Certifying the spin gap of a 12-site piece of the triangular lattice in the attractive Hubbard model

The sites, with one orbital each, lie on a triangular grid:

 1   2   3   4
       5       6       7
     8   9      10  11  12

The 14 nearest-neighbour bonds are 1–2–3–4, 8–9, 10–11–12, 2–5, 3–5, 4–6, 5–8, 5–9, 6–10, 7–11 and 7–12. The Hamiltonian is H = −t Σ hᵢⱼ + U Σ nᵢ↑nᵢ↓, where hᵢⱼ = Σσ (c†ᵢσ cⱼσ + h.c.) hops along a bond. Here t = −1 and U = −4, so energies are in units of |t|.

For 11 electrons in this finite lattice model, E(S) is the lowest energy with total spin S. Which spin lies lowest, and by how much?

Bounds are rounded outwards (lower ones down, upper ones up). Gaps and percentages come from the rounded numbers.

The one-electron levels are −1.923, −1.678, −1.558, −1 (twice), −0.869, −0.124, 0.509, 1.172, 1.535, 2.228 and 2.708, so 11 free electrons leave an open shell, with one in the orbital at −0.869. Site by site, the frontier orbital is (0.30, −0.26, 0.20, 0.36, −0.27, −0.51, −0.23, 0.15, 0.15, 0.09, 0.43, −0.23) at −0.869. The table has the first four of the six possible spins.

S | multiplets | free electrons | E(S) ≤ (Lanczos vector)
1/2 | 339,768 | −15.19 | −28.658
3/2 | 283,140 | −14.31 | −25.973
5/2 | 94,380 | −12.80 | −22.223
7/2 | 13,728 | −10.07 | −16.958

The trial states suggest Δ = E(3/2) − E(1/2) ≈ 2.685, but a positive lower bound on Δ needs a lower bound on E(3/2) above −28.658. We minimize ⟨H⟩ over moments for which ⟨A†B⟩ is a positive semidefinite matrix, and verify the dual solution in interval arithmetic. The sector enters as ⟨A†Z⟩ = 0 for Z = Σnᵢ − 11 and the total Sᶻ − S and S⁺, which annihilate a multiplet's top state. Moments are averaged over the four permutations of the sites that preserve H. Rung 0 draws A and B from 1, cᵢσ, nᵢ, nᵢ↑nᵢ↓, cᵢ↑cᵢ↓ and the spins Sᵢ, and each later rung adds a family, all together with adjoints, spin-rotated images and i ↔ j.

rung | added | moments | seconds | E(1/2) ≥ | E(3/2) ≥ | Δ ≥ | Δ ≤
0 | – | 635 and 635 | 0.6 | −35.188 | −30.312 | −1.654 | 9.215
1 | nᵢ↓cᵢ↑ on the 12 sites | 913 and 913 | 1.0 | −30.037 | −27.250 | 1.408 | 4.064
2 | c†ⱼ↓cᵢ↑cᵢ↓ on the 14 bonds | 2041 and 2041 | 7.5 | −29.699 | −26.797 | 1.861 | 3.726
3 | nᵢcⱼ↑ on the 14 bonds | 3825 and 3825 | 32 | −29.099 | −26.366 | 2.292 | 3.126

Rung 1 is the first to prove Δ > 0, and the last bracket is 31% as wide as the expected gap. For the other spins, rung 0 without the condition on S⁺ gives E(S) ≥ −24.804 for all S ≥ 5/2. So the ground state is a doublet, and these bounds put every other spin at least 2.292 higher. The differences of each rung's two lower bounds, 2.787, 2.902 and 2.733 from rung 1 on, are only estimates. At rung 2, a rotation-invariant mixture with only ⟨S²⟩ ≥ 15/4 has 1051 moments and gives E(3/2) ≥ −30.315, a loss of 3.518. Keeping Sᶻ = 3/2 but dropping the condition on S⁺ gives −26.797, with no loss at these digits.

Some uncertified moments at rung 3, beside the symmetry-averaged trial states', are:

moment | S = 1/2, optimum | S = 1/2, trial | S = 3/2, optimum | S = 3/2, trial
⟨Sᶻ₁⟩ | 0.025 | 0.026 | 0.088 | 0.093
⟨Sᶻ₂⟩ | 0.048 | 0.053 | 0.110 | 0.112
⟨Sᶻ₃⟩ | 0.054 | 0.051 | 0.110 | 0.098
⟨Sᶻ₄⟩ | 0.053 | 0.074 | 0.120 | 0.127
⟨Sᶻ₅⟩ | 0.046 | 0.041 | 0.100 | 0.104
⟨Sᶻ₆⟩ | 0.060 | 0.092 | 0.136 | 0.123
⟨Sᶻ₇⟩ | 0.030 | 0.020 | 0.129 | 0.072
⟨Sᶻ₈⟩ | 0.029 | 0.017 | 0.168 | 0.229
⟨h₁₂⟩ | −0.911 | −0.835 | −1.031 | −1.004
⟨h₂₃⟩ | −0.849 | −0.873 | −0.796 | −0.833
⟨h₂₅⟩ | −0.873 | −0.904 | −0.834 | −0.797
⟨h₃₄⟩ | −0.976 | −0.976 | −1.038 | −1.097
⟨h₃₅⟩ | −0.775 | −0.787 | −0.735 | −0.742
⟨h₄₆⟩ | −0.948 | −0.921 | −0.927 | −0.802
⟨h₅₈⟩ | −0.784 | −0.771 | −0.829 | −0.838
⟨h₆,₁₀⟩ | −0.925 | −0.788 | −1.009 | −1.069
electrons per orbital at −1.678 | 1.831 | 1.841 | 1.854 | 1.857
electrons per orbital at −1.558 | 1.762 | 1.794 | 1.782 | 1.860
electrons per orbital at −1.000 | 1.646 | 1.780 | 1.420 | 1.428
electrons per orbital at −0.869 | 1.181 | 1.058 | 1.133 | 1.030
electrons per orbital at −0.124 | 0.373 | 0.239 | 0.824 | 0.897

For other values of U the first rungs give these lower bounds on Δ.

U | E(1/2) ≤ | E(3/2) ≤ | difference | rung 1 | rung 2
−8 | −46.025 | −40.325 | 5.700 | 3.541 | 4.315
−2 | −21.262 | −19.637 | 1.625 | 1.105 | 1.275
1 | −12.739 | −12.142 | 0.597 | 0.360 | 0.421
2 | −10.775 | −10.346 | 0.429 | −0.346 | −0.156
4 | −8.154 | −7.899 | 0.255 | −1.347 | −1.064
8 | −5.767 | −5.613 | 0.154 | −2.048 | −1.842
16 | −4.275 | −4.191 | 0.084 | −2.255 | −2.137